Ground state of 26 particles with the logarithmic repulsion −ln r on an open cylinder

26 identical classical particles lie on the cylinder ρ = 1, 0 ≤ z ≤ 4 (ρ is the distance from the z axis). Each of the 325 pairs adds v = −ln r, with r the straight-line distance. Enclose the lowest energy E₀ over all configurations.

Bounds are rounded outwards (lower ones down, upper ones up). Gaps come from the printed bounds.

The tangent in r² at r = 3.22 gives v ≥ −0.66939 − 0.048224r² (rounded outwards). All points lie in a ball of squared radius 5, so Σ_pairs r² ≤ 3380, and E₀ ≥ −380.6. A regular 26-gon at ρ = 1 has the distances 0.241, 0.479, 0.709, 0.929, 1.136, 1.326, 1.497, 1.646, 1.771, 1.87, 1.942, 1.985, 2. Unrounded, they give v = 1.42, 0.737, 0.344, 0.0732, −0.128, −0.282, −0.403, −0.498, −0.571, −0.626, −0.664, −0.686, −0.693, so E₀ ≤ −42.

The best of 600 numerical descents (point group C1), with its particles grouped by place on the meridian, and with distances and energies from the unrounded positions:
particles | ρ | z | azimuths φ (°) | nearest r | Σv within
11 | 1 | 0 | 0 33 65 98 131 164 196 229 262 294 327 | 0.563 | −13.188
2 | 1 | 1.87 | 156 336 | 1.438 | −0.693
2 | 1 | 2.13 | 66 246 | 1.438 | −0.693
11 | 1 | 4 | 16 49 82 115 147 180 213 246 278 311 344 | 0.56 to 0.57 | −13.188
Pairs between rows add −18.364 (1 with 2), −20.384 (1 with 3), −174.680 (1 with 4), −1.453 (2 with 3), −20.384 (2 with 4), −18.364 (3 with 4). The total, verified and rounded up, gives E₀ ≤ −281.39.

Let K(x, x′) = Σ_m K_m(s, s′) cos m(φ − φ′), s being the place on the meridian. If each K_m is a positive semidefinite form in a few functions of s, then Σ_ij K, with i = j included, is a sum of squares. Subtracting it and sharing the one-body terms among the pairs gives E₀ ≥ 325 min [v − 2K(x, x′) + W(x) + W(x′)] with W = −K(x, x)/25. With functions adapted to the trial configuration above, a semidefinite program picks K at sampled positions, and the minimum is then bounded rigorously on small cells that cover all positions. Its dual, the relaxed optimum, is a pair distribution that no configuration need have. The table gives its (uncertified) particle count and mean z in zones cut midway between the rows above, omitting zones with under 0.01 and merging neighbours whose means nearly coincide. Gaps are relative to 26a|v′(a)| = 26.0, with a = 0.562 the median nearest distance.
functions for m = 0, 1, … | relaxed optimum | lower bound | gap | seconds
5 3 2 | 11.34 at ≈0, 1.64 at 1.58, 1.65 at 2.42, 11.37 at 4 | −298.1 | 64% | 5.7
6 5 4 3 | 11.75 at 0.03, 1.27 at 1.55, 1.23 at 2.47, 11.75 at 3.97 | −287.32 | 23% | 5.1
8 7 7 6 4 2 | 11.38 at ≈0, 3.23 at 2, 11.39 at 4 | −283.29 | 7.3% | 7.2
11 10 10 9 8 7 6 3 | 11.35 at ≈0, 3.3 at 2, 11.35 at 4 | −281.73 | 1.3% | 13
13 12 11 11 10 9 7 6 3 | 11.33 at ≈0, 3.34 at 2, 11.33 at 4 | −281.59 | 0.77% | 15

A harmonic costs nothing on a thin ring where its own sum vanishes. On the trial's first row of 11, the unrounded angles give Σ_ij cos m(φ − φ′) = 0, 0.0007, 0, 3×10⁻⁵, 5×10⁻⁸, 2×10⁻⁸, 0.0001, 0 for m = 1 to 8. Of the best kernel's gap of 0.20 (with shares from unrounded values), 66% is the trial's Σ_ij K, led by m = 0 (66%). Passing from sampled positions to whole cells loses 3%, and the rest is pairs above the minimum.

The number n of particles with 0.875 < z < 3.125 is 4 in the trial and 3.34 in the best kernel's relaxed optimum. Once n is fixed, pairs with two, one or no particles there can have separate minima. For n = 4 a new kernel gives 6 × (−0.823635) + 88 × (−0.854368) + 231 × (−0.871441) ≥ −281.43. One more kernel is made for n = 0 to 3 together and one for n = 5 to 26 together (49 s in all), and each n takes the best bound from any kernel, the earlier ones included:
n | E, at least
0 to 1 | −281.02
2 | −281.22
3 | −281.54
4 | −281.43
5 | −280.77
6 | −279.93
7 to 26 | −279.05
Bounds above −281.39 rule out all but n = 3 and 4 for a ground state. In all, −281.54 ≤ E₀ ≤ −281.39, a gap of 0.58% against the tangent's 382%.